Charge transfer with four strictly correlated electrons on 11 sites of a simple cubic lattice

A finite lattice model has four electrons, at most one per site. The sites are A (1,0,0), B (2,0,0), C (2,1,0), D (1,0,1), E (0,1,1), F (1,1,1), G (2,1,1), H (2,2,1), J (1,3,1), K (1,1,2), L (2,1,2). The Coulomb pair energy 120/r is rounded to w = 120, 85, 69, 60, 54, 49, 40, 38, 36 at squared distances r² = 1, 2, 3, 4, 5, 6, 9, 10, 11. For 0 ≤ x ≤ 0.7 the mean occupations are ρ = A x, B x, C 0.2, D 0.3, E 0.4, F 0.4, G 0.3, H 0.4, J 0.8 − x, K 0.5, L 0.7 − x. A plan is a mixture of configurations (lists of occupied sites) with these means, and V(x) is the least mean repulsion of any plan.

The pair energies are
    B   C   D  E   F   G   H  J   K   L
A 120  85 120 69  85  69  49 38  54  49
B     120  85 49  69  85  54 36  49  54
C          69 54  85 120  85 49  54  60
D             85 120  85  54 40  85  69
E                120  60  54 54  85  54
F                    120  85 60 120  85
G                        120 54  85 120
H                            85  69  85
J                                54  49
K                                   120

Lower bounds. For a potential u on the sites, let c be the least of repulsion minus summed u over the 330 configurations. Averaging over a plan gives V(x) ≥ c + Σ u_i ρ_i(x), a line of slope u_A + u_B − u_J − u_L. Each u below is optimal at the stated x, and a configuration that attains c is in brackets.
1. At x = 0, u = (13, 0, 35, 66, 55, 134, 112, 96, 35, 132, 126) has c = 366 − 308 = 58 (AFJL) and Σuρ = 356.6 − 148x, so V ≥ 414.6 − 148x.
2. At x = 0.7, u = (117, 108, 100, 118, 68, 150, 121, 54, 0, 83, 49) has c = 462 − 429 = 33 (ABFH) and Σuρ = 276.3 + 176x, so V ≥ 309.3 + 176x.
3. Lines 1 and 2 cross at x ≈ 0.33, where u = (40, 27, 62, 89, 68, 154, 121, 72, 0, 93, 72) has c = 422 − 322 = 100 (AEGK) and Σuρ = 289.9 − 5x, so V ≥ 389.9 − 5x.
4. Lines 1 and 3 cross at x ≈ 0.17, where u = (13, 0, 35, 62, 51, 137, 104, 88, 16, 125, 104) has c = 438 − 342 = 96 (AFHL) and Σuρ = 315.3 − 107x, so V ≥ 411.3 − 107x.
5. Lines 2 and 3 cross at x ≈ 0.45, where u = (76, 63, 83, 104, 68, 154, 114, 65, 0, 83, 55) has c = 449 − 368 = 81 (ACFL) and Σuρ = 276.8 + 84x, so V ≥ 357.8 + 84x.
6. Lines 1 and 4 cross at x ≈ 0.08, where u = (13, 0, 35, 65, 54, 143, 112, 96, 24, 131, 115) has c = 438 − 367 = 71 (AFHL) and Σuρ = 342.5 − 126x, so V ≥ 413.5 − 126x.
7. Lines 3 and 4 cross at x ≈ 0.21, where u = (30, 17, 52, 79, 68, 154, 121, 72, 0, 93, 72) has c = 422 − 312 = 110 (AEGK) and Σuρ = 284.9 − 25x, so V ≥ 394.9 − 25x.
8. Lines 3 and 5 cross at x ≈ 0.36, where u = (65, 52, 72, 104, 68, 154, 121, 72, 0, 83, 62) has c = 422 − 337 = 85 (AEGK) and Σuρ = 284.4 + 55x, so V ≥ 369.4 + 55x.
9. Lines 2 and 5 cross at x ≈ 0.53, where u = (99, 90, 87, 104, 68, 154, 112, 59, 0, 83, 49) has c = 462 − 402 = 60 (ABFH) and Σuρ = 270.4 + 140x, so V ≥ 330.4 + 140x.
10. Lines 4 and 6 cross at x ≈ 0.12, where u = (13, 0, 35, 65, 54, 143, 107, 91, 19, 131, 110) has c = 438 − 357 = 81 (AFHL) and Σuρ = 331.5 − 116x, so V ≥ 412.5 − 116x.
11. Lines 3 and 8 cross at x ≈ 0.34, where u = (50, 37, 72, 89, 68, 154, 121, 72, 0, 83, 62) has c = 422 − 322 = 100 (AEGK) and Σuρ = 279.9 + 25x, so V ≥ 379.9 + 25x.
12. Lines 5 and 9 cross at x ≈ 0.49, where u = (82, 69, 83, 104, 68, 154, 108, 59, 0, 83, 49) has c = 483 − 402 = 81 (ACFK) and Σuρ = 268.4 + 102x, so V ≥ 349.4 + 102x.
13. Lines 2 and 9 cross at x ≈ 0.59, where u = (104, 95, 87, 105, 68, 150, 108, 54, 0, 83, 49) has c = 462 − 403 = 59 (ABFH) and Σuρ = 265.9 + 150x, so V ≥ 324.9 + 150x.

Upper bounds. At both ends, and wherever the highest line changes, a plan attains it:
x = 0: 0.2 CFJL + 0.2 EGJK + 0.2 FHJL + 0.1 DEHL + 0.1 DGJK + 0.1 DJKL + 0.1 EHKL costs 0.2·388 + 0.2·392 + 0.2·449 + 0.1·401 + 0.1·403 + 0.1·417 + 0.1·467 = 414.6.
Lines 1 and 6, x = 1.1/22 = 0.05: 0.2 CFJL + 0.15 DGJK + 0.15 EGJK + 0.15 EHKL + 0.1 DEHL + 0.1 FHJL + 0.05 AFJL + 0.05 BFJL + 0.05 DHJK costs 0.2·388 + 0.15·403 + 0.15·392 + 0.15·467 + 0.1·401 + 0.1·449 + 0.05·366 + 0.05·353 + 0.05·387 = 407.2.
Lines 6 and 10, x = 1/10 = 0.1: 0.2 CFJL + 0.2 EGJK + 0.1 AFHL + 0.1 BFJL + 0.1 DEHL + 0.1 DGJK + 0.1 DHJK + 0.1 EHKL costs 0.2·388 + 0.2·392 + 0.1·438 + 0.1·353 + 0.1·401 + 0.1·403 + 0.1·387 + 0.1·467 = 400.9.
Lines 10 and 4, x = 1.2/9 = 2/15: 7/30 EGJK + 0.2 CFJL + 1/6 DEHL + 1/15 AHKL + 1/15 BFHK + 1/15 BFJL + 1/15 DGJK + 1/15 DHJK + 1/30 AFHL + 1/30 AFJL costs (7/30)·392 + 0.2·388 + (1/6)·401 + (1/15)·426 + (1/15)·446 + (1/15)·353 + (1/15)·403 + (1/15)·387 + (1/30)·438 + (1/30)·366 = 11911/30.
Lines 4 and 7, x = 16.4/82 = 0.2: 0.2 CFJL + 0.2 DEHL + 0.1 AFJL + 0.1 AGJK + 0.1 BEHK + 0.1 BFHK + 0.1 DGJK + 0.1 EGJK costs 0.2·388 + 0.2·401 + 0.1·366 + 0.1·354 + 0.1·360 + 0.1·446 + 0.1·403 + 0.1·392 = 389.9.
Lines 7 and 3, x = 5/20 = 0.25: 0.2 CFJL + 0.15 BEHK + 0.15 DEHL + 0.1 AFJL + 0.1 AGJK + 0.1 BFHK + 0.1 DGJK + 0.05 AEGK + 0.05 DEGJ costs 0.2·388 + 0.15·360 + 0.15·401 + 0.1·366 + 0.1·354 + 0.1·446 + 0.1·403 + 0.05·422 + 0.05·378 = 388.65.
Lines 3 and 11, x = 10/30 = 1/3: 1/6 AGJK + 1/6 BFHK + 2/15 BEHK + 2/15 CDEL + 2/15 DEGJ + 0.1 AFJL + 1/15 AFHL + 1/30 BFJL + 1/30 CDHK + 1/30 CFJL costs (1/6)·354 + (1/6)·446 + (2/15)·360 + (2/15)·391 + (2/15)·378 + 0.1·366 + (1/15)·438 + (1/30)·353 + (1/30)·416 + (1/30)·388 = 11647/30.
Lines 11 and 8, x = 10.5/30 = 0.35: 0.2 AGJK + 0.15 BFHK + 0.15 CDEL + 0.1 AFJL + 0.1 BEHK + 0.1 DEGJ + 0.05 AFHL + 0.05 BEFH + 0.05 BFJL + 0.05 CDHK costs 0.2·354 + 0.15·446 + 0.15·391 + 0.1·366 + 0.1·360 + 0.1·378 + 0.05·438 + 0.05·431 + 0.05·353 + 0.05·416 = 388.65.
Lines 8 and 5, x = 11.6/29 = 0.4: 0.3 AGJK + 0.2 BEFH + 0.2 CDEL + 0.1 AFJL + 0.1 BDHK + 0.1 BFHK costs 0.3·354 + 0.2·431 + 0.2·391 + 0.1·366 + 0.1·396 + 0.1·446 = 391.4.
Lines 5 and 12, x = 8.4/18 = 7/15: 1/6 AGJK + 1/6 BEFH + 2/15 ACFL + 2/15 AEGK + 2/15 BDHK + 0.1 BDEH + 1/15 BFJL + 1/15 CDJK + 1/30 AFJL costs (1/6)·354 + (1/6)·431 + (2/15)·449 + (2/15)·422 + (2/15)·396 + 0.1·381 + (1/15)·353 + (1/15)·351 + (1/30)·366 = 397.
Lines 12 and 9, x = 19/38 = 0.5: 0.2 AGJK + 0.2 BDEH + 0.1 ACFK + 0.1 ACFL + 0.1 AEGK + 0.1 BDHK + 0.1 BEFH + 0.1 BFJL costs 0.2·354 + 0.2·381 + 0.1·483 + 0.1·449 + 0.1·422 + 0.1·396 + 0.1·431 + 0.1·353 = 400.4.
Lines 9 and 13, x = 5.5/10 = 0.55: 0.25 BDEH + 0.15 ACFK + 0.15 AGJK + 0.1 ABFH + 0.1 AEGK + 0.1 BFJL + 0.05 ACFL + 0.05 BDHK + 0.05 BEGK costs 0.25·381 + 0.15·483 + 0.15·354 + 0.1·462 + 0.1·422 + 0.1·353 + 0.05·449 + 0.05·396 + 0.05·413 = 407.4.
Lines 13 and 2, x = 15.6/26 = 0.6: 0.2 BDEH + 0.1 ABFH + 0.1 ABFJ + 0.1 ACFK + 0.1 ACFL + 0.1 AEGK + 0.1 AGJK + 0.1 BDHK + 0.1 BEGK costs 0.2·381 + 0.1·462 + 0.1·408 + 0.1·483 + 0.1·449 + 0.1·422 + 0.1·354 + 0.1·396 + 0.1·413 = 414.9.
x = 0.7: 0.3 BDEH + 0.2 ABGK + 0.2 ACFK + 0.1 ABFH + 0.1 ABFJ + 0.1 AEGK costs 0.3·381 + 0.2·462 + 0.2·483 + 0.1·462 + 0.1·408 + 0.1·422 = 432.5.
Mixing neighbouring plans attains it in between, so V is exact throughout. Its greatest sag below its end-to-end chord is 34.9, and relative to that the largest gap was 62% with 2 lines, 22% with 3 or 4, 6.1% with 5 to 8, 1.2% with 9 to 11 and 1.0% with 12.

At a kink two potentials are optimal, so their difference stops a combination of counts n from fluctuating:
x | slope | in every optimal plan
0.05 | −148 → −126 | 9n(F) − n(DEK) − 11n(JL) = −13, and also n(ABCGH) = 1
0.1 | −126 → −116 | n(GHJL) = 2
2/15 | −116 → −107 | n(ABC) − n(FKL) = −1
0.2 | −107 → −25 | 49n(KL) + 33n(HJ) = 82
0.25 | −25 → −5 | n(ABCD) = 1
1/3 | −5 → 25 | n(ABC) − n(KL) = 0
0.35 | 25 → 55 | n(ABD) = 1
0.4 | 55 → 84 | 11n(ABC) − 7n(GHL) = 4
7/15 | 84 → 102 | n(AB) − n(GHL) = 0
0.5 | 102 → 140 | 21n(B) + 17n(A) + 4n(CG) = 21, and also n(AB) = 1
0.55 | 140 → 150 | 5n(AB) + n(D) − 4n(FG) − 5n(H) = 1
0.6 | 150 → 176 | n(ABCDG) = 2
For any bias b between −107 and −25, V(x) − bx is least at x = 0.2.